Two-photon Rabi model with a Kerr term: can a converged truncation be trusted?

A doublet (σz = ±1, σ₊ = σ₋† = |↑⟩⟨↓|) couples to an untruncated oscillator a. In units of a's quantum,
H = a†a + 2.5σz + 0.0001a†²a² + 0.52(a² + a†²)(σ₊ + σ₋).
Among the states that H connects to |0,↓⟩ (no quanta), the lowest level seems to settle when a few are kept. Is that plateau the sector's ground energy?

Bounds are rounded outwards (lower ones down, upper ones up). Gaps and percentages come from the printed numbers.

a²σ₊ annihilates |0,↓⟩, and a†²σ₊ and a†²σ₋ alternately generate |0,↓⟩, |2,↑⟩, |4,↓⟩, |6,↑⟩, |8,↓⟩, …. In this chain d(n) = ⟨n|H|n⟩ and β(n) = ⟨n−1|H|n⟩², counting sites from 0.
|4j,↓⟩: d(2j) = 4j − 2.5 + 0.0001(4j)(4j−1) = 0.0016j² + 3.9996j − 2.5, β(2j) = 0.2704(4j)(4j−1).
|4j+2,↑⟩: d(2j+1) = (4j+2) + 2.5 + 0.0001(4j+2)(4j+1) = 0.0016j² + 4.0012j + 4.5002, β(2j+1) = 0.2704(4j+2)(4j+1).
Thus d = −2.5, 4.5002, 1.5012, 8.503, 5.5056, 12.509, 9.5132, 16.5182, … and β = 0, 0.5408, 3.2448, 8.112, 15.1424, 24.336, 35.6928, 49.2128, ….

Cut after sites 1, 2, 3, 4, 6 and 8, the chain gives the upper bounds −2.576420, −2.585947, −2.588333, −2.588969, −2.589260 and −2.589303.

Further along, a flat wave of alternating sign has about this energy:
n | (d(n) + d(n+1))/2 | β(n+1) | β(n+2) | mean d minus both √β
2 | 5.0021 | 8.112 | 15.1424 | −1.74
4 | 9.0073 | 24.336 | 35.6928 | −1.90
10 | 21.0421 | 124.9248 | 149.2608 | −2.35
20 | 41.1641 | 465.6288 | 511.5968 | −3.03
40 | 81.6481 | 1795.9968 | 1885.2288 | −4.15
100 | 205.0201 | 10978.7808 | 11197.8048 | −5.58
200 | 417.0401 | 43589.0208 | 44024.3648 | −1.56
400 | 865.0801 | 173705.5008 | 174573.4848 | 30.5

For any weight q > 0, a link can lower the energy by at most qψ(n)² + (β/q)ψ(n−1)², by a completed square. So H ≥ diag R, with R(n) = d(n) − q(n) − β(n+1)/q(n+1) and q(0) = 0. The weights q(2j) = 0.52(4j) and q(2j+1) = 0.52(4j+2) give
R(2j) = 0.0016j² + 3.9996j − 2.5 − 0.52(4j) − 0.52(4j+1) = 0.0016j² − 0.1604j − 3.02,
R(2j+1) = 0.0016j² + 4.0012j + 4.5002 − 0.52(4j+2) − 0.52(4j+3) = 0.0016j² − 0.1588j + 1.9002.
So the lowest energy is E ≥ R(100) = −7.04.

Now keep up to 185 sites exact. Positive Schur pivots on those sites prove each lower bound. With S = d(0) − E ≈ 1.85:
last site kept | lower (pivots) | upper (chain cut there) | gap/S | time
23 | −7.04 (tail) | −2.58 | 2.4 | 7 ms
45 | −7.04 (tail) | −2.58 | 2.4 | 10 ms
74 | −7.04 (tail) | −3.41 | 2.0 | 10 ms
108 | −7.01 (tail) | −4.13 | 1.6 | 20 ms
145 | −6.21 (tail) | −4.34 | 1.0 | 20 ms
184 | −4.352482 | −4.352465 | 9.2e-6 | 20 ms
(tail): set by the least R further out.

So the plateau is misleading: E lies at least 1.76 below −2.589303. The last trial state peaks on site 98, |196,↓⟩, with ⟨a†a⟩ ≈ 198 and ⟨σz⟩ ≈ −0.012, where the chain cut after site 8 has ⟨a†a⟩ ≈ 0.0538 and ⟨σz⟩ ≈ −0.970 (uncertified). The first bound is short by 145% of S.